One electron on the bare nuclei of CH₄F₂Si (SMILES FC(F)[SiH3])

The 8 nuclei of CH₄F₂Si are fixed by this idealized Z-matrix, in bohr and degrees:
F1
C2 F1 2.55
F3 C2 2.55 F1 106
Si4 C2 3.45 F1 110.5 F3 −120
H5 C2 2.05 F1 108 F3 116
H6 Si4 2.8 C2 111.5 F1 −62
H7 Si4 2.8 C2 111.5 F1 180
H8 Si4 2.8 C2 113 F1 59
One nonrelativistic electron in ℝ³ has H = −½Δ − Σ Zᵢ/rᵢ in atomic units. We enclose the deepest levels of this ion, CH₄F₂Si⁴¹⁺.

Bounds are rounded outwards (lower ones down, upper ones up). Percentages come from the printed numbers.

Near a nucleus Z, the other 7 attract by Φ + U₁ + U₂ + …, where the multipole Uₗ has the angular mean square (Mₗrˡ)²/(2l+1), so M₁ is the field. Its 1s level should be near e = −Z²/2 − Φ. Distances are shown rounded, but all sums use them unrounded.
F1: Φ = 6/2.55 + 9/4.07 + 14/4.96 + 1/3.73 + 2×1/5.96 + 1/7.33 ≈ 8.127, so e ≈ −48.627. The fields, 0.92 from C2, 0.57 from Si4, 0.54 from F3, 0.072 from H5 and 3 more, combine to M₁ = 1.93; M₂ = 0.487 and M₃ = 0.147.
F3: Φ = 9/4.07 + 6/2.55 + 14/4.96 + 1/3.74 + 1/7.34 + 1/5.98 + 1/5.96 ≈ 8.122, so e ≈ −48.622. The fields, 0.92 from C2, 0.57 from Si4, 0.54 from F1, 0.071 from H5 and 3 more, combine to M₁ = 1.92; M₂ = 0.487 and M₃ = 0.147.
Si4: Φ = 2×9/4.96 + 6/3.45 + 1/4.65 + 3×1/2.8 ≈ 6.655, so e ≈ −104.655. The fields, 0.50 from C2, 0.37 from F1, 0.37 from F3, 0.13 from H6 and 3 more, combine to M₁ = 1.06; M₂ = 0.216 and M₃ = 0.082.

Cutting space into disjoint balls and their exterior, with Neumann conditions, lowers every level. For a nucleus alone in a ball of radius d, the slopes of hydrogen's regular s and p solutions at Zd give floors, in units of Z²: Si (d = 1) has its first two levels above −0.501×196 and −0.127×196; F (d = 1.1) has its first two levels above −0.501×81 and −0.142×81; C (d = 0.7) has no level under −0.522×36; H (d = 0.6) has no level under −2.557. In C2's ball the others attract by at most Σ Z/(distance − 0.7) ≈ 2×9/1.85 + 14/2.75 + 1/1.35 + 2×1/4.48 + 1/4.52, which rounds up to 16.3. The exterior's potential is harmonic, so it is lowest on some ball's surface. For each ball, here are that attraction, the floors under its first two levels, and the floor under the potential on its surface.
ball | others | first | second | surface
F1, F3 | 11.8 | −52.4 | −23.4 | −20.0
C2 | 16.3 | −35.1 | – | −24.9
Si4 | 9.0 | −107.2 | −33.9 | −23.0
H5 (the worst H) | 13.9 | −16.5 | – | −15.6
So at most 3 levels lie under ρ = −35.1, set by C2's first level, and the ground energy is at least −107.2, against −882 for the united atom. The balls tried give no ρ a full hartree above the 1s levels of C, so those aren't enclosed.

With that count, Temple's lower bound lies about σ²/(−35.1 − e) under the energy of a trial function with variance σ². A plain 1s has σ² ≈ M₁²/Z² + 9M₂²/2Z⁴ + 45M₃²/Z⁶. The factor 1 + Σ Uₗ(1/(lZ²) + r/((l+1)Z)), over l ≤ L, cancels those multipoles and gains about 9M₁²/4Z⁴ + 15M₂²/2Z⁶ + 525M₃²/8Z⁸.
F1: σ² ≈ 1.93²/81 + 0.487²/1458 + 0.147²/11810 ≈ 0.046, and with every remainder bounded it is at most 0.046, costing 0.046/13.5 = 0.0034. Polarizing gains 0.0013 + 3.3×10⁻⁶ + 3.3×10⁻⁸, and leaves σ² ≤ 0.00024, 1.5×10⁻⁵, 1.3×10⁻⁵ for L = 1, 2, 3.
F3: σ² ≈ 1.92²/81 + 0.487²/1458 + 0.147²/11810 ≈ 0.046, and with every remainder bounded it is at most 0.046, costing 0.046/13.5 = 0.0034. Polarizing gains 0.0013 + 3.3×10⁻⁶ + 3.3×10⁻⁸, and leaves σ² ≤ 0.00024, 1.5×10⁻⁵, 1.3×10⁻⁵ for L = 1, 2, 3.
Si4: σ² ≈ 1.06²/196 + 0.216²/8537 + 0.082²/167323 ≈ 0.0057, and with every remainder bounded it is at most 0.0058, costing 0.0058/69.6 = 8.3×10⁻⁵. Polarizing gains 6.6×10⁻⁵ + 4.6×10⁻⁸ + 3.0×10⁻¹⁰, and leaves σ² ≤ 6.1×10⁻⁶, 7.5×10⁻⁸, 3.2×10⁻⁸ for L = 1, 2, 3.

Lehmann's method treats the 3 functions together: if (H−λ)(H−ρ) is negative on the span of m of them, m levels lie between λ and ρ. Terms between sites are bounded by Cauchy–Schwarz. This and Ritz's upper bounds take 0.3 s of interval arithmetic. The table has each level's enclosure without polarization, its widths before rounding as L grows, and the best enclosure.
level | near | L=0 | widths at L=1, 2, 3 | best | width/Φ
1 | Si4 | [−104.655057, −104.654974] | 9×10⁻⁸, 1×10⁻⁹, 4×10⁻¹⁰ | [−104.655039593, −104.655039591] | 3×10⁻⁸%
2 | F1 | [−48.6304, −48.6269] | 2×10⁻⁵, 1×10⁻⁶, 8×10⁻⁷ | [−48.6282617, −48.6282608] | 1×10⁻⁵%
3 | F3 | [−48.6258, −48.6223] | 2×10⁻⁵, 1×10⁻⁶, 8×10⁻⁷ | [−48.6236055, −48.6236046] | 1×10⁻⁵%

Only the rounding of the Z-matrix makes Φ differ within {F1, F3}, which symmetry would make equivalent. To more digits F1's e is in [−48.6269842, −48.6269841], so level 2 lies between 0.00127 and 0.00128 below it. The balls' −107.2 was 2.4% too low.